Which cubic operators a lower bound can do without

Example 1: triplet acrolein, in the valence orbitals of 6-31G

Triplet acrolein (C₃H₄O, SMILES C=CC=O, with its heavy atoms numbered from the left). Its nuclei are fixed at these points, in Å:
C1 −0.001 0.129 −1.811
C2 0.014 −0.399 −0.55
C3 −0.02 0.304 0.661
O −0.006 −0.099 1.846
H5 −0.111 −0.522 −2.659
H6 0.043 1.184 −2.008
H7 0.089 −1.471 −0.416
H8 0.062 1.396 0.516
We keep 22 electrons in 20 localized ROHF/6-31G valence orbitals of the triplet, freeze 8 core electrons and leave out everything beyond the span of the intrinsic atomic orbitals (built on a minimal ANO-RCC basis). Filled in Hartree–Fock: 1 = σ(C1–C2), 2 = σ(C1–H5), 3 = σ(C1–H6), 4 = σ(C2–C3), 5 = π(C2–C3–O), 6 = σ(C2–H7), 7 = σ(C3–O), 8 = σ(C3–H8), 9 = sp(O), 10 = p(O). Half filled: 11 = p(C1), 12 = p(C2) − p(O). Empty: 13 = σ*(C1–C2), 14 = σ*(C1–H5), 15 = σ*(C1–H6), 16 = π*(C2–C3), 17 = σ*(C2–C3), 18 = σ*(C2–H7), 19 = σ*(C3–O), 20 = σ*(C3–H8).

H is the Hamiltonian in these orbitals, defined by its integrals rounded to doubles, and E₀ is its lowest triplet energy, in this finite basis and not the continuum. Energies are in millihartree, measured from the Hartree–Fock energy, rounded to −190.57406 hartree. Hartree–Fock means the solution that our iterations reach, which need not be the lowest. Bounds are proved, rounding errors included, and other numbers are only computed. The bounds are rounded outwards, and the windows between them come from the printed numbers. A solve can stop short of its optimum, usually by under 0.1 millihartree, so two solves of the same program can differ slightly.

A lower bound L comes from a semidefinite program that writes H − L as a sum of squares, plus terms that vanish at this electron number and spin. The P, Q and G conditions supply the squares O†O in which O is a sum of terms a_p a_q (P), of terms a†_p a†_q (Q), or of terms a†_p a_q and a constant (G). The T2′ condition supplies (C + u)†(C + u) + (C + v)(C + v)†, whose three-body parts cancel. Here C is a sum of cubic terms a†_p a_q a_r, and u and v are sums of single annihilators. We take the state with S_z = S, and use the terms of T2′ that change S_z by ½. The dual program minimizes the energy over one- and two-electron density matrices that give the vanishing terms a zero mean and no allowed square a negative one. No real state need have these relaxed density matrices. A square's mean is a quadratic form in its coefficients, so each condition says that this form's matrix has no negative eigenvalue. To write it, we normal-order the terms with respect to Hartree–Fock, and count distinct products of spin-orbital operators as orthonormal.

An upper bound comes from a trial state, for which we try two or more choices of orbitals and starting point, suggested by a rough solve with T2′, and keep the most promising. Apart from the bound, we compute the state's second-order perturbation correction, from a random sample of its terms if there are too many to sum.

A selected-CI trial state of about 1 million determinants in localized orbitals gives E₀ ≤ −235.4, and second-order perturbation theory would lower its energy by 1.0. P, Q and G give E₀ ≥ −326.8, so the window between the bounds is 91.4 wide.

The whole T2′ matrix has rows for 20³ = 8000 index triples pqr. It gives E₀ ≥ −239.7, a window of 4.3. We now shrink it. Each round tries removing each of several sets of triples, solves again, and keeps the removal that loses least per triple. We stop after 11 rounds, or sooner if we have lost 40% of the whole matrix's gain or have fewer than four candidates.

We sort the orbitals into classes: π = 5 (filled π); Π = 16 (empty π); f = 1–4, 6–10 (other filled); h = 11, 12 (half filled); e = 13–15, 17–20 (other empty). A pattern such as e†πe stands for the terms a†_p a_q a_r with p in e, one of q and r in π and the other in e, and ∗ is any orbital.

Two measures of a set come from the present certificate, before any new solve. Its weight is its share of the squared coefficients of all the cubic terms. Its deletion cost is the mean that the squares would have at the relaxed density matrices, where they now vanish, if we just deleted those terms.

We consider the patterns with at most one ∗. A round's candidates are those that hold between 5% and 60% of the remaining triples, counting as one any that would remove the same triples. We measure them all, or a random 50 if there are more. If there are more than eight, we try the five with the lowest ratio of deletion cost to (triples removed)^1.5, and three others at random.

Round 1, with 8000 triples. We try 8 of the 18 candidates.
set | triples | weight | deletion cost
f†ff | 729 | 15% | 21.3
f†fe | 1134 | 15% | 21.5
f†h∗ | 684 | 11% | 38.5
f†e∗ | 2079 | 16% | 62.4
e†fe | 882 | 14% | 9.4
e†e∗ | 1617 | 31% | 21.1
∗†fh | 720 | 14% | 72.2
∗†fe | 2520 | 31% | 31.5
Losses (here and below, from the unrounded bounds), smallest first: e†fe 2.3, f†ff 2.8, f†h∗ 2.8, f†fe 3.9, e†e∗ 6.6, ∗†fh 6.9, f†e∗ 9.8, ∗†fe 11.2.
We remove e†fe, which leaves E₀ ≥ −241.9, a window of 6.5.

Round 2, with 7118 triples. We try 8 of the 19 candidates.
set | triples | weight | deletion cost
f†fe | 1134 | 29% | 33.6
f†f∗ | 2511 | 52% | 106
f†e∗ | 2079 | 31% | 82.7
h†e∗ | 462 | 3.5% | 15.0
e†ff | 567 | 0.8% | 32.3
e†h∗ | 532 | 6.6% | 8.9
∗†fh | 720 | 13% | 70.2
∗†fe | 1638 | 31% | 33.9
Losses, smallest first: e†h∗ 2.5, h†e∗ 3.6, ∗†fh 7.0, e†ff 7.5, f†fe 8.2, ∗†fe 8.9, f†e∗ 17.4, f†f∗ 22.7.
We remove e†h∗, which leaves E₀ ≥ −244.4, a window of 9.0.

Round 3, with 6586 triples. We try 8 of the 21 candidates.
set | triples | weight | deletion cost
f†π∗ | 351 | 2.0% | 2.6
f†f∗ | 2511 | 47% | 109
f†e∗ | 2079 | 32% | 92.3
e†ff | 567 | 0.7% | 28.0
e†e∗ | 539 | 25% | 19.7
∗†Πf | 360 | 9.9% | 16.0
∗†ff | 1620 | 6.1% | 57.5
∗†fe | 1638 | 34% | 39.4
Losses, smallest first: f†π∗ 0.81, ∗†Πf 3.3, e†e∗ 3.9, e†ff 7.3, ∗†fe 10.3, ∗†ff 12.2, f†e∗ 19.3, f†f∗ 22.4.
We remove f†π∗, which leaves E₀ ≥ −245.2, a window of 9.8.

Round 4, with 6235 triples. We try 8 of the 20 candidates.
set | triples | weight | deletion cost
f†fe | 1134 | 30% | 38.1
f†f∗ | 2349 | 46% | 104
f†e∗ | 1953 | 32% | 91.3
e†ee | 343 | 18% | 13.4
e†e∗ | 539 | 25% | 19.8
∗†ff | 1620 | 6.3% | 57.5
∗†fe | 1638 | 35% | 39.4
∗†he | 364 | 4.9% | 18.9
Losses, smallest first: e†ee 3.4, e†e∗ 4.0, ∗†he 5.0, f†fe 9.5, ∗†fe 11.3, ∗†ff 13.0, f†e∗ 19.8, f†f∗ 22.4.
We remove ∗†fe, which leaves E₀ ≥ −256.6, a window of 21.2.

Round 5, with 4597 triples. We try 8 of the 21 candidates.
set | triples | weight | deletion cost
f†fh | 324 | 4.6% | 24.3
f†f∗ | 1215 | 44% | 62.9
f†he | 252 | 0.8% | 2.0
e†π∗ | 245 | 0.6% | 2.5
e†ee | 343 | 4.8% | 1.9
e†e∗ | 539 | 25% | 12.8
∗†Πf | 360 | 25% | 19.3
∗†he | 364 | 2.9% | 7.1
Losses, smallest first: f†he 1.1, f†fh 1.4, e†π∗ 1.7, e†ee 3.4, ∗†Πf 3.4, e†e∗ 4.1, ∗†he 4.4, f†f∗ 13.3.
We remove f†fh, which leaves E₀ ≥ −257.9, a window of 22.5.

Round 6, with 4273 triples. We try 8 of the 19 candidates.
set | triples | weight | deletion cost
f†Π∗ | 333 | 22% | 19.4
f†he | 252 | 0.8% | 1.7
f†h∗ | 324 | 2.1% | 2.8
e†π∗ | 245 | 0.6% | 2.2
e†f∗ | 819 | 2.7% | 46.1
e†ee | 343 | 5.1% | 1.9
e†e∗ | 539 | 24% | 11.5
∗†ee | 980 | 6.7% | 32.3
Losses, smallest first: f†he 1.1, e†π∗ 1.8, f†h∗ 3.0, e†ee 3.4, f†Π∗ 3.7, e†e∗ 4.1, ∗†ee 14.3, e†f∗ 17.2.
We remove f†he, which leaves E₀ ≥ −259.0, a window of 23.6.

Round 7, with 4021 triples. We try 8 of the 17 candidates.
set | triples | weight | deletion cost
f†ff | 729 | 20% | 28.1
f†ee | 441 | 1.3% | 28.4
h†f∗ | 306 | 7.5% | 39.2
e†π∗ | 245 | 0.7% | 2.2
e†ee | 343 | 5.4% | 1.9
e†e∗ | 539 | 22% | 9.8
∗†ff | 1620 | 23% | 72.4
∗†ee | 980 | 7.1% | 31.1
Losses, smallest first: e†π∗ 1.7, e†ee 3.4, e†e∗ 4.0, h†f∗ 6.8, f†ee 9.1, f†ff 10.8, ∗†ee 14.0, ∗†ff 27.1.
We remove e†π∗, which leaves E₀ ≥ −260.8, a window of 25.4.

Round 8, with 3776 triples. We try 8 of the 16 candidates.
set | triples | weight | deletion cost
f†ff | 729 | 20% | 27.1
f†f∗ | 891 | 37% | 38.0
f†ee | 441 | 1.3% | 28.9
f†e∗ | 567 | 1.5% | 31.9
e†ee | 343 | 6.0% | 2.1
e†e∗ | 441 | 21% | 9.2
∗†ff | 1620 | 23% | 69.7
∗†ee | 980 | 7.7% | 32.1
Losses, smallest first: e†ee 3.6, e†e∗ 4.1, f†ee 9.2, f†e∗ 9.8, f†ff 10.8, f†f∗ 11.7, ∗†ee 14.6, ∗†ff 26.6.
We remove e†e∗, which leaves E₀ ≥ −264.8, a window of 29.4.

Round 9, with 3335 triples. We try 8 of the 13 candidates.
set | triples | weight | deletion cost
f†Π∗ | 333 | 4.1% | 8.9
f†ff | 729 | 36% | 23.5
f†f∗ | 891 | 39% | 27.6
h†e∗ | 210 | 6.1% | 10.1
e†ff | 567 | 3.8% | 48.4
∗†Πf | 360 | 10% | 9.1
∗†Πe | 182 | 3.3% | 11.5
∗†ff | 1620 | 41% | 72.0
Losses, smallest first: ∗†Πf 3.5, f†Π∗ 3.9, ∗†Πe 5.2, h†e∗ 5.7, f†ff 13.3, f†f∗ 14.1, e†ff 19.9, ∗†ff 28.2.
We remove ∗†Πf, which leaves E₀ ≥ −268.4, a window of 33.0.

Round 10, with 2975 triples. We try 8 of the 12 candidates.
set | triples | weight | deletion cost
f†Π∗ | 171 | 1.1% | 4.4
f†ff | 729 | 38% | 19.6
h†ff | 162 | 0.4% | 0.37
h†h∗ | 152 | 20% | 35.2
e†ff | 567 | 4.5% | 49.4
∗†Πe | 182 | 3.3% | 9.4
∗†ff | 1620 | 43% | 69.3
∗†ee | 637 | 2.8% | 29.0
Losses, smallest first: h†ff 0.37, f†Π∗ 3.4, ∗†Πe 5.5, ∗†ee 11.0, h†h∗ 11.6, f†ff 13.7, e†ff 20.5, ∗†ff 28.0.
We remove h†ff, which leaves E₀ ≥ −268.7, a window of 33.3.

Round 11, with 2813 triples. We try 8 of the 11 candidates.
set | triples | weight | deletion cost
f†Π∗ | 171 | 1.2% | 4.4
f†ff | 729 | 39% | 19.5
f†e∗ | 567 | 2.7% | 29.9
h†h∗ | 152 | 19% | 34.5
e†ff | 567 | 4.6% | 49.1
∗†Πe | 182 | 3.4% | 9.3
∗†ff | 1458 | 44% | 68.6
∗†ee | 637 | 3.0% | 29.0
Losses, smallest first: f†Π∗ 3.6, ∗†Πe 5.5, f†e∗ 10.6, ∗†ee 11.1, h†h∗ 11.5, f†ff 13.8, e†ff 20.3, ∗†ff 27.7.
We remove ∗†ee, which leaves E₀ ≥ −279.9, a window of 44.5.

Of the 87.1 that the whole matrix gains over P, Q and G, 89% of the triples keep 97%, 78% of the triples keep 94% and 27% of the triples keep 54%.

Example 2: the radical anion of ketene with its H4–C1–C2–O dihedral at 30°, in 6-31G

The definitions and methods carry over from above, with every symbol now referring to this example.

C₂H₂O⁻, the radical anion of ketene (SMILES C=C=O, with its heavy atoms numbered from the left), turned about its C1–C2 bond so that the dihedral H4–C1–C2–O is 30° (from 0°). Its nuclei are fixed at these points, in Å:
C1 0.016 −0.082 −1.174
C2 −0.113 0.33 0.084
O 0.053 −0.123 1.255
H4 −0.106 −1.126 −1.533
H5 0.263 0.624 −1.969
We keep 17 electrons in 28 localized ROHF/6-31G orbitals of the doublet, and freeze 6 core electrons. Filled in Hartree–Fock: 1 = σ(C1–C2), 2 = π(C1–C2), 3 = σ(C1–H4), 4 = σ(C1–H5), 5 = σ(C2–O), 6 = π(C2–O), 7 = sp(O), 8 = p(O). Half filled: 9 = π*(C2–O). Empty: 10 = σ*(C1–C2), 11 = π*(C1–C2–O), 12 = σ*(C1–H4), 13 = σ*(C1–H5), 14 = σ*(C2–O). Outer (empty, and beyond the valence shells): 15–18 = s, px, py, pz on C1; 19–22 = s, px, py, pz on C2; 23–26 = s, px, py, pz on O; 27 = s on H4; 28 = s on H5.

H is the Hamiltonian in these orbitals, defined by its integrals rounded to doubles, and E₀ is its lowest doublet energy, in this finite basis and not the continuum. Energies are in millihartree, measured from the Hartree–Fock energy, rounded to −151.59719 hartree.

A selected-CI trial state of about 1 million determinants in localized orbitals gives E₀ ≤ −312.6, and second-order perturbation theory would lower its energy by 7.3. P, Q and G give E₀ ≥ −417.9, so the window between the bounds is 105.3 wide.

The whole T2′ matrix has rows for 28³ = 21952 index triples pqr. It gives E₀ ≥ −323.3, a window of 10.7. We now shrink it.

We sort the orbitals into classes: c = 2, 11 (most correlated, with an occupation in the trial state more than 0.06 from Hartree–Fock's); f = 1, 3–8 (other filled); h = 9 (half filled); e = 10, 12–14 (other empty valence); o = 15–28 (outer). A pattern such as o†co stands for the terms a†_p a_q a_r with p in o, one of q and r in c and the other in o, and ∗ is any orbital.

We consider the patterns with at most one ∗.

Round 1, with 21952 triples. We try 8 of the 21 candidates.
set | triples | weight | deletion cost
f†f∗ | 2401 | 22% | 24.9
o†eo | 1568 | 7.6% | 1.6
o†e∗ | 2912 | 12% | 4.3
o†oo | 2744 | 4.3% | 0.96
o†o∗ | 8232 | 43% | 13.4
∗†ff | 1372 | 9.7% | 104
∗†fe | 1568 | 9.9% | 10.8
∗†fo | 5488 | 25% | 13.8
Losses (here and below, from the unrounded bounds), smallest first: o†oo 0.33, o†eo 0.68, o†e∗ 2.5, ∗†fe 5.4, ∗†fo 5.4, o†o∗ 7.5, f†f∗ 9.9, ∗†ff 10.3.
We remove o†oo, which leaves E₀ ≥ −323.6, a window of 11.0.

Round 2, with 19208 triples. We try 8 of the 20 candidates.
set | triples | weight | deletion cost
f†fo | 1372 | 1.1% | 1.2
f†f∗ | 2401 | 22% | 24.5
e†f∗ | 1372 | 9.1% | 49.8
e†o∗ | 2352 | 5.4% | 3.3
o†eo | 1568 | 7.6% | 1.9
o†e∗ | 2912 | 12% | 4.6
∗†co | 1568 | 10% | 9.2
∗†fo | 5488 | 26% | 12.4
Losses, smallest first: f†fo 0.52, o†eo 0.66, e†o∗ 1.1, o†e∗ 2.8, ∗†co 4.1, ∗†fo 6.4, f†f∗ 10.0, e†f∗ 10.7.
We remove f†fo, which leaves E₀ ≥ −324.1, a window of 11.5.

Round 3, with 17836 triples. We try 8 of the 19 candidates.
set | triples | weight | deletion cost
c†o∗ | 1176 | 1.3% | 5.6
f†oo | 1372 | 0.1% | 6.5
e†o∗ | 2352 | 4.7% | 2.1
o†fo | 2744 | 24% | 10.0
o†eo | 1568 | 6.8% | 1.3
o†e∗ | 2912 | 11% | 4.2
o†o∗ | 5488 | 46% | 16.6
∗†fo | 4116 | 29% | 13.7
Losses, smallest first: o†eo 0.67, e†o∗ 1.1, f†oo 1.8, c†o∗ 2.5, o†e∗ 3.0, o†fo 4.8, ∗†fo 5.9, o†o∗ 9.9.
We remove o†eo, which leaves E₀ ≥ −324.8, a window of 12.2.

Round 4, with 16268 triples. We try 8 of the 19 candidates.
set | triples | weight | deletion cost
e†f∗ | 1372 | 12% | 56.5
e†e∗ | 832 | 11% | 11.0
e†o∗ | 2352 | 5.8% | 2.8
o†e∗ | 1344 | 4.1% | 2.4
o†o∗ | 3920 | 44% | 16.9
∗†ff | 1372 | 13% | 117
∗†fo | 4116 | 35% | 16.2
∗†oo | 2744 | 0.4% | 7.3
Losses, smallest first: e†o∗ 1.6, ∗†oo 2.2, o†e∗ 2.4, e†e∗ 4.7, ∗†fo 7.1, o†o∗ 9.2, e†f∗ 13.5, ∗†ff 15.2.
We remove e†o∗, which leaves E₀ ≥ −326.4, a window of 13.8.

Round 5, with 13916 triples. We try 8 of the 22 candidates.
set | triples | weight | deletion cost
f†e∗ | 1456 | 2.6% | 34.8
o†fe | 784 | 2.7% | 1.9
o†e∗ | 1344 | 6.1% | 3.5
o†o∗ | 3920 | 50% | 18.4
∗†fe | 1568 | 11% | 11.6
∗†fo | 3332 | 35% | 14.1
∗†eo | 1120 | 0.3% | 9.3
∗†oo | 1960 | 0.2% | 6.7
Losses, smallest first: ∗†oo 2.4, o†fe 2.5, o†e∗ 4.0, ∗†eo 4.1, ∗†fo 6.7, ∗†fe 9.3, f†e∗ 9.8, o†o∗ 10.0.
We remove ∗†oo, which leaves E₀ ≥ −328.8, a window of 16.2.

Round 6, with 11956 triples. We try 8 of the 23 candidates.
set | triples | weight | deletion cost
f†c∗ | 756 | 4.7% | 18.7
f†eo | 784 | 0.1% | 4.4
o†ff | 686 | 0.8% | 48.4
o†fe | 784 | 2.7% | 2.1
o†fo | 2744 | 41% | 19.0
o†e∗ | 1344 | 5.8% | 3.8
o†o∗ | 3920 | 56% | 26.3
∗†fo | 3332 | 43% | 21.2
Losses, smallest first: f†eo 2.7, o†fe 2.7, o†e∗ 4.4, f†c∗ 6.2, o†fo 10.5, ∗†fo 11.9, o†ff 14.2, o†o∗ 17.3.
We remove o†e∗, which leaves E₀ ≥ −333.2, a window of 20.6.

Round 7, with 10612 triples. We try 8 of the 22 candidates.
set | triples | weight | deletion cost
e†f∗ | 588 | 6.0% | 45.5
o†co | 784 | 10% | 3.3
o†fo | 2744 | 46% | 16.9
o†f∗ | 4018 | 47% | 74.0
o†h∗ | 658 | 6.2% | 10.2
o†o∗ | 3920 | 62% | 23.6
∗†co | 1344 | 11% | 6.4
∗†fo | 3332 | 48% | 19.2
Losses, smallest first: o†co 2.2, ∗†co 4.6, o†h∗ 8.8, o†fo 10.9, ∗†fo 12.4, e†f∗ 15.7, o†o∗ 17.5, o†f∗ 34.2.
We remove o†co, which leaves E₀ ≥ −335.4, a window of 22.8.

Round 8, with 9828 triples. We try 8 of the 21 candidates.
set | triples | weight | deletion cost
c†o∗ | 784 | 2.7% | 4.0
f†o∗ | 1372 | 0.2% | 8.1
o†ff | 686 | 0.9% | 43.7
o†fo | 2744 | 54% | 19.5
o†o∗ | 3136 | 60% | 21.9
∗†ff | 1372 | 12% | 103
∗†fe | 784 | 8.6% | 8.3
∗†fo | 3332 | 56% | 22.2
Losses, smallest first: c†o∗ 3.4, f†o∗ 5.8, ∗†fe 6.6, o†fo 12.7, ∗†fo 14.6, o†o∗ 15.3, o†ff 16.3, ∗†ff 23.0.
We remove f†o∗, which leaves E₀ ≥ −341.2, a window of 28.6.

Round 9, with 8456 triples. We try 8 of the 16 candidates.
set | triples | weight | deletion cost
c†o∗ | 784 | 3.7% | 3.7
o†fo | 2744 | 49% | 18.0
o†h∗ | 658 | 6.9% | 10.5
o†o∗ | 3136 | 55% | 20.2
∗†ff | 1372 | 13% | 114
∗†fe | 784 | 11% | 12.4
∗†fo | 3332 | 54% | 22.1
∗†ho | 476 | 6.5% | 2.5
Losses, smallest first: ∗†ho 2.1, c†o∗ 3.7, ∗†fe 7.4, o†h∗ 10.5, o†fo 12.2, o†o∗ 14.8, ∗†fo 15.1, ∗†ff 30.1.
We remove ∗†ho, which leaves E₀ ≥ −343.2, a window of 30.6.

Round 10, with 7980 triples. We try 8 of the 14 candidates.
set | triples | weight | deletion cost
c†e∗ | 416 | 1.6% | 5.4
c†o∗ | 728 | 3.8% | 3.8
f†f∗ | 1029 | 18% | 17.0
o†c∗ | 504 | 1.2% | 11.3
o†fo | 2744 | 54% | 19.1
o†f∗ | 4018 | 56% | 78.3
∗†ff | 1372 | 14% | 114
∗†fo | 3332 | 58% | 23.3
Losses, smallest first: c†o∗ 3.8, c†e∗ 3.9, f†f∗ 9.9, o†c∗ 11.1, o†fo 13.6, ∗†fo 16.6, ∗†ff 30.9, o†f∗ 41.6.
We remove o†fo, which leaves E₀ ≥ −356.8, a window of 44.2.

Round 11, with 5236 triples. We try 8 of the 24 candidates.
set | triples | weight | deletion cost
c†fo | 392 | 9.3% | 1.8
c†o∗ | 728 | 12% | 4.1
f†f∗ | 1029 | 38% | 15.0
h†o∗ | 364 | 5.0% | 1.4
e†f∗ | 588 | 14% | 44.7
o†f∗ | 1274 | 4.8% | 57.9
∗†fo | 588 | 14% | 2.9
∗†eo | 336 | 0.3% | 1.1
Losses, smallest first: ∗†eo 1.0, c†fo 1.7, h†o∗ 1.8, ∗†fo 3.1, c†o∗ 4.1, f†f∗ 11.0, e†f∗ 21.6, o†f∗ 28.0.
We remove ∗†eo, which leaves E₀ ≥ −357.9, a window of 45.3.

Of the 94.6 that the whole matrix gains over P, Q and G, 74% of the triples keep 98%, 48% of the triples keep 90% and 22% of the triples keep 63%.

Example 3: the cyclopropyl radical with its C3–H8 bond stretched to 1.45 Å, in the valence orbitals of 6-31G

The definitions and methods carry over from above, with every symbol now referring to this example.

The cyclopropyl radical (C₃H₅, SMILES C1C[CH]1, with its heavy atoms numbered from the left), with its C3–H8 bond stretched from 1.07 to 1.45 Å. Its nuclei are fixed at these points, in Å:
C1 −0.022 −0.377 −0.759
C2 −0.022 −0.377 0.759
C3 0.176 0.855 0
H4 0.827 −0.834 −1.249
H5 −0.949 −0.529 −1.303
H6 −0.949 −0.529 1.303
H7 0.827 −0.834 1.249
H8 −0.543 2.114 0
We keep 17 electrons in 17 localized ROHF/6-31G valence orbitals of the doublet, freeze 6 core electrons and leave out everything beyond the span of the intrinsic atomic orbitals (built on a minimal ANO-RCC basis). Filled in Hartree–Fock: 1 = σ(C1–C2), 2 = σ(C1–C3), 3 = σ(C1–H4), 4 = σ(C1–H5), 5 = σ(C2–C3), 6 = σ(C2–H6), 7 = σ(C2–H7), 8 = σ(C3–H8). Half filled: 9 = sp(C3). Empty: 10 = σ*(C1–C2), 11 = σ*(C1–C3), 12 = σ*(C1–H4), 13 = σ*(C1–H5), 14 = σ*(C2–C3), 15 = σ*(C2–H6), 16 = σ*(C2–H7), 17 = σ*(C3–H8).

H is the Hamiltonian in these orbitals, defined by its integrals rounded to doubles, and E₀ is its lowest doublet energy, in this finite basis and not the continuum. Energies are in millihartree, measured from the Hartree–Fock energy, rounded to −116.30565 hartree.

A selected-CI trial state of about 1 million determinants in localized orbitals gives E₀ ≤ −197.8, and second-order perturbation theory would lower its energy by 0.29. P, Q and G give E₀ ≥ −276.5, so the window between the bounds is 78.7 wide.

The whole T2′ matrix has rows for 17³ = 4913 index triples pqr. It gives E₀ ≥ −200.0, a window of 2.2. We now shrink it.

We sort the orbitals into classes: b = 3, 4, 6–8 (filled bonds to H); B = 12, 13, 15–17 (empty antibonds to H); f = 1, 2, 5 (other filled); h = 9 (half filled); e = 10, 11, 14 (other empty). A pattern such as e†be stands for the terms a†_p a_q a_r with p in e, one of q and r in b and the other in e, and ∗ is any orbital.

We consider the patterns with at most one ∗.

Round 1, with 4913 triples. We try 8 of the 26 candidates.
set | triples | weight | deletion cost
B†e∗ | 465 | 6.1% | 3.0
f†b∗ | 435 | 4.3% | 1.7
f†B∗ | 435 | 2.7% | 7.3
e†b∗ | 435 | 3.3% | 10.6
e†B∗ | 435 | 3.4% | 1.4
e†e∗ | 279 | 10% | 4.2
∗†bB | 850 | 23% | 10.1
∗†be | 510 | 8.1% | 4.1
Losses (here and below, from the unrounded bounds), smallest first: e†B∗ 0.67, f†b∗ 0.73, B†e∗ 0.74, ∗†be 1.4, e†e∗ 2.1, f†B∗ 2.2, e†b∗ 2.9, ∗†bB 3.1.
We remove e†B∗, which leaves E₀ ≥ −200.7, a window of 2.9.

Round 2, with 4478 triples. We try 8 of the 23 candidates.
set | triples | weight | deletion cost
b†f∗ | 465 | 11% | 6.2
B†f∗ | 465 | 10% | 14.8
B†e∗ | 465 | 8.0% | 4.4
f†b∗ | 435 | 4.5% | 2.3
∗†bB | 700 | 21% | 10.8
∗†bf | 510 | 12% | 21.4
∗†be | 510 | 9.0% | 5.4
∗†fe | 306 | 7.4% | 3.8
Losses, smallest first: f†b∗ 0.87, b†f∗ 1.3, B†e∗ 2.1, ∗†be 2.5, ∗†fe 2.7, ∗†bB 3.1, B†f∗ 3.7, ∗†bf 4.7.
We remove f†b∗, which leaves E₀ ≥ −201.6, a window of 3.8.

Round 3, with 4043 triples. We try 8 of the 20 candidates.
set | triples | weight | deletion cost
b†f∗ | 465 | 12% | 6.2
B†e∗ | 465 | 9.8% | 4.9
f†B∗ | 285 | 0.7% | 7.2
e†b∗ | 285 | 0.9% | 9.0
∗†bf | 420 | 9.1% | 19.7
∗†be | 420 | 8.5% | 4.6
∗†Bf | 420 | 10% | 5.9
∗†fe | 306 | 8.1% | 3.5
Losses, smallest first: ∗†Bf 2.1, ∗†be 2.2, B†e∗ 2.4, b†f∗ 2.5, ∗†fe 3.6, f†B∗ 3.8, e†b∗ 4.6, ∗†bf 6.1.
We remove ∗†Bf, which leaves E₀ ≥ −203.7, a window of 5.9.

Round 4, with 3623 triples. We try 8 of the 22 candidates.
set | triples | weight | deletion cost
b†b∗ | 725 | 33% | 17.8
b†f∗ | 315 | 3.5% | 1.2
B†bB | 250 | 12% | 6.7
B†b∗ | 725 | 15% | 42.0
B†e∗ | 465 | 17% | 9.2
∗†bf | 420 | 1.8% | 13.7
∗†be | 420 | 15% | 8.2
∗†fe | 306 | 9.2% | 4.2
Losses, smallest first: B†bB 1.2, b†f∗ 1.8, ∗†be 2.2, B†e∗ 3.0, ∗†fe 3.8, b†b∗ 5.0, ∗†bf 7.6, B†b∗ 8.3.
We remove B†bB, which leaves E₀ ≥ −204.9, a window of 7.1.

Round 5, with 3373 triples. We try 8 of the 21 candidates.
set | triples | weight | deletion cost
b†bB | 250 | 21% | 15.3
b†f∗ | 315 | 3.7% | 1.2
B†B∗ | 325 | 31% | 17.4
B†e∗ | 465 | 18% | 10.9
e†e∗ | 189 | 5.7% | 2.8
∗†bB | 300 | 22% | 15.7
∗†be | 420 | 15% | 10.0
∗†fe | 306 | 9.2% | 4.6
Losses, smallest first: b†f∗ 1.9, e†e∗ 1.9, ∗†be 2.4, b†bB 2.8, ∗†bB 2.9, B†B∗ 3.3, B†e∗ 3.3, ∗†fe 3.8.
We remove ∗†be, which leaves E₀ ≥ −207.2, a window of 9.4.

Round 6, with 2953 triples. We try 8 of the 27 candidates.
set | triples | weight | deletion cost
b†bf | 150 | 2.3% | 0.52
b†b∗ | 575 | 41% | 20.6
b†B∗ | 575 | 35% | 53.5
b†f∗ | 315 | 7.0% | 1.5
B†Be | 150 | 2.4% | 0.58
B†e∗ | 315 | 6.1% | 1.6
∗†bf | 420 | 3.0% | 12.8
∗†fe | 306 | 10% | 3.0
Losses, smallest first: b†bf 1.2, B†Be 1.3, b†f∗ 2.4, B†e∗ 2.6, ∗†fe 4.1, b†b∗ 6.0, ∗†bf 9.3, b†B∗ 9.5.
We remove b†f∗, which leaves E₀ ≥ −209.7, a window of 11.9.

Round 7, with 2638 triples. We try 8 of the 26 candidates.
set | triples | weight | deletion cost
b†e∗ | 225 | 0.5% | 6.9
B†Be | 150 | 2.6% | 0.71
B†f∗ | 315 | 1.6% | 7.1
B†e∗ | 315 | 5.2% | 1.5
∗†bf | 270 | 0.8% | 12.3
∗†Be | 420 | 3.3% | 12.1
∗†fe | 216 | 9.5% | 4.0
∗†ee | 153 | 3.3% | 14.5
Losses, smallest first: B†Be 1.8, B†e∗ 3.2, ∗†fe 3.6, b†e∗ 4.6, ∗†ee 4.6, B†f∗ 5.9, ∗†bf 8.6, ∗†Be 9.6.
We remove B†e∗, which leaves E₀ ≥ −212.8, a window of 15.0.

Round 8, with 2323 triples. We try 8 of the 27 candidates.
set | triples | weight | deletion cost
b†bb | 125 | 1.8% | 0.61
b†b∗ | 425 | 39% | 16.4
b†e∗ | 225 | 0.5% | 6.7
B†BB | 125 | 23% | 6.5
B†f∗ | 225 | 0.5% | 7.2
B†h∗ | 135 | 5.6% | 3.8
e†b∗ | 195 | 0.6% | 8.6
∗†BB | 350 | 25% | 36.6
Losses, smallest first: b†bb 0.84, B†BB 1.7, B†h∗ 1.8, b†e∗ 4.8, b†b∗ 5.3, B†f∗ 5.8, ∗†BB 6.4, e†b∗ 6.7.
We remove b†bb, which leaves E₀ ≥ −213.7, a window of 15.9.

Round 9, with 2198 triples. We try 8 of the 28 candidates.
set | triples | weight | deletion cost
b†h∗ | 135 | 6.5% | 3.9
b†e∗ | 225 | 0.5% | 6.7
B†b∗ | 325 | 1.8% | 26.2
B†f∗ | 225 | 0.5% | 7.3
B†h∗ | 135 | 5.5% | 3.8
h†b∗ | 115 | 2.2% | 1.9
h†B∗ | 115 | 2.0% | 1.8
∗†Be | 270 | 0.7% | 10.6
Losses, smallest first: h†B∗ 1.4, B†h∗ 1.8, h†b∗ 1.8, b†h∗ 1.9, b†e∗ 5.5, B†f∗ 6.0, B†b∗ 7.8, ∗†Be 7.9.
We remove h†B∗, which leaves E₀ ≥ −215.0, a window of 17.2.

Round 10, with 2083 triples. We try 8 of the 27 candidates.
set | triples | weight | deletion cost
b†Be | 150 | 0.3% | 4.1
b†e∗ | 225 | 0.5% | 6.0
B†bb | 125 | 1.4% | 20.9
B†b∗ | 325 | 2.2% | 28.6
B†f∗ | 225 | 0.6% | 8.0
f†B∗ | 195 | 0.5% | 6.8
∗†Bh | 130 | 7.3% | 4.1
∗†Be | 240 | 0.6% | 9.2
Losses, smallest first: ∗†Bh 2.3, b†Be 3.7, B†bb 4.3, b†e∗ 5.4, f†B∗ 6.3, B†f∗ 6.9, ∗†Be 7.5, B†b∗ 8.9.
We remove ∗†Bh, which leaves E₀ ≥ −217.3, a window of 19.5.

Round 11, with 1953 triples. We try 8 of the 25 candidates.
set | triples | weight | deletion cost
b†b∗ | 300 | 43% | 12.5
b†Be | 150 | 0.3% | 3.6
b†e∗ | 225 | 0.5% | 5.3
B†bb | 125 | 1.8% | 22.3
B†f∗ | 225 | 0.8% | 8.8
f†B∗ | 165 | 0.4% | 5.5
∗†bh | 140 | 4.9% | 4.6
∗†Be | 240 | 0.7% | 8.0
Losses, smallest first: b†Be 3.5, b†b∗ 4.1, B†bb 4.9, b†e∗ 5.1, f†B∗ 5.2, ∗†bh 6.0, ∗†Be 6.9, B†f∗ 8.3.
We remove b†b∗, which leaves E₀ ≥ −221.4, a window of 23.6.

Of the 76.5 that the whole matrix gains over P, Q and G, 82% of the triples keep 98%, 60% of the triples keep 91% and 34% of the triples keep 72%.